Bose–Bose mixture on the anisotropic triangular lattice at filling 1/4 + 1/4

Each site of the infinite anisotropic triangular lattice (parallel chains, joined by zigzag bonds) holds any number of bosons a and b, with n = n_a + n_b. A site has 2 chain bonds and 4 zigzag bonds.
H = −Σ_chain K_ij − 2 Σ_zigzag K_ij + Σ u_i, with K_ij = a_i†a_j + b_i†b_j + h.c. and u = 6n_a(n_a − 1) + 6n_b(n_b − 1) + 9n_a n_b.
Bound e, the lowest energy per site at mean density ⟨n_a⟩ = 1/4 and ⟨n_b⟩ = 1/4.

Bounds and percentage ranges are rounded outwards (lower ends down, upper ends up). Gaps and other percentages come from the printed numbers.

Anderson's bound writes H as a sum of overlapping cluster Hamiltonians h, each at least its lowest level. A chemical potential handles the density: replacing u by v = u + 6n shifts e by 3. Each h conserves N = Σ n, so small N can be diagonalized (levels at or near the minimum are rounded down, to certified floors). For the tail of large N, h is bounded by a sum of one-site floors, since ±K_ij ≤ n_i + n_j, and minimizing over the composition gives u ≥ (21/4)n² − 6n.
A chain bond has h = −K₁₂ + 0.1(v₁ + v₂). On |a, b⟩, |ab, 0⟩ (symmetrized) it is [1.2, −2; −2, 2.1]. For N = 0…2 the lowest levels, with their (N_a, N_b), are 0, −0.4001 (1, 0), −0.4001 (1, 1). For whole n the floor is 0.525n² − n ≥ 0.6n − 1.1 on each end, so h ≥ 0.6N − 2.2, which is at least −0.4 from N = 3 on.
A zigzag bond has 2 times the h of a chain bond.
So e ≥ −3 − 0.4001 + 2 × (−0.8002) ≥ −5.001.

For the star of bonds around a site, let h be 0.52u + 3.44n at the centre, plus the mean of 0.1u + 0.63n − K over its 2 chain neighbours, plus the mean of 0.38u + 2.71n − 4K over its 4 zigzag neighbours. For N = 0…6 the lowest levels, with their (N_a, N_b), are 0, −0.515 (1, 0), −0.822 (1, 1), −0.9414 (2, 1), −0.9413 (2, 2), −0.802 (3, 2), −0.553 (3, 3), and none is below −0.167 from there to N = 12. For whole n the floor is 2.73n² − 4.68n ≥ 0.7n − 2.65 on the centre, 0.2625n² − 0.485n ≥ 0.7n − 1.32 on each of 2 tips and 0.49875n² − 0.8925n ≥ 0.7n − 1.19 on each of 4 tips, so h ≥ 0.7N − 10.05, which is at least −0.95 from N = 13 on. The stars add up to H with u replaced by u + 6.78n, so e ≥ −3.39 − 0.95 ≥ −4.340.

Trial states bound e from above. The best Gutzwiller product of one-site states that was found has probabilities P(0), P(1), … ≈ 0.559, 0.384, 0.054, 0.003, <0.001, … with |⟨a⟩| = 0.49 and |⟨b⟩| = 0.49. From its unrounded amplitudes, on-site energy 0.645 and hopping −4.736 give e ≤ −4.091. Products of clusters of 2 sites, holding 1/4 of the zigzag bonds, give −4.099. Those of 3 sites, holding 1/3 of the chain bonds and 1/3 of the zigzag bonds, give −4.105.

In the table, a cluster's bonds first have equal weights within a class, each with its share of its ends. Then each u, n_a, n_b and bond gets its own weight. The chemical potential is optimized for every entry. Sectors up to the listed N are certified one by one, on symmetric states, which hold the lowest level by Perron–Frobenius. An asterisk means that the tail's floor is reached, so a higher N could do better. Gaps from the reweighted bounds to −4.105 are relative to T = 4.73, the size of the hopping energy in the cluster product.
clusters | sites | N ≤ | states in the largest sector | e ≥ (equal) | e ≥ (reweighted) | gap | seconds
bonds | 2, 2 | 18 | 50 | −5.001 | −5.001 | 19% | 2
pairs of adjacent bonds of one class | 3, 3 | 5 | 32 | −4.601 | −4.600 | 10% | 0.4
triangles | 3 | 5 | 32 | −4.592 | −4.592 | 10% | 0.2
two triangles on one bond | 4, 4 | 6 | 200 | −4.563 | −4.560 | 9.6% | 0.7
stars | 7 | 12 | 33864 | −4.334 | −4.332* | 4.8% | 36

For the stars, leaving the weights of n or of u unoptimized gives −4.332 or −4.332. With all weights free, also making equivalent sites agree on every P(n) up to n = 4 adds nothing visible. Thus −4.332 ≤ e ≤ −4.105, and the Gutzwiller bound is too high by 0.29% to 5.1% of T.

With the hopping scaled by s, using reweighted two triangles on one bond:
s | e ≥ | Gutzwiller e ≤
1/4 | −0.998 | −0.781
1/2 | −2.144 | −1.798
3/4 | −3.342 | −2.921
5/4 | −5.789 | −5.285
3/2 | −7.024 | −6.493
2 | −9.505 | −8.935
As e is concave in s, the true hopping energy at s = 1 is at least (−9.505 + 4.105)/1 = −5.4 and at most (−4.105 + 0.998)/0.75 < −4.142.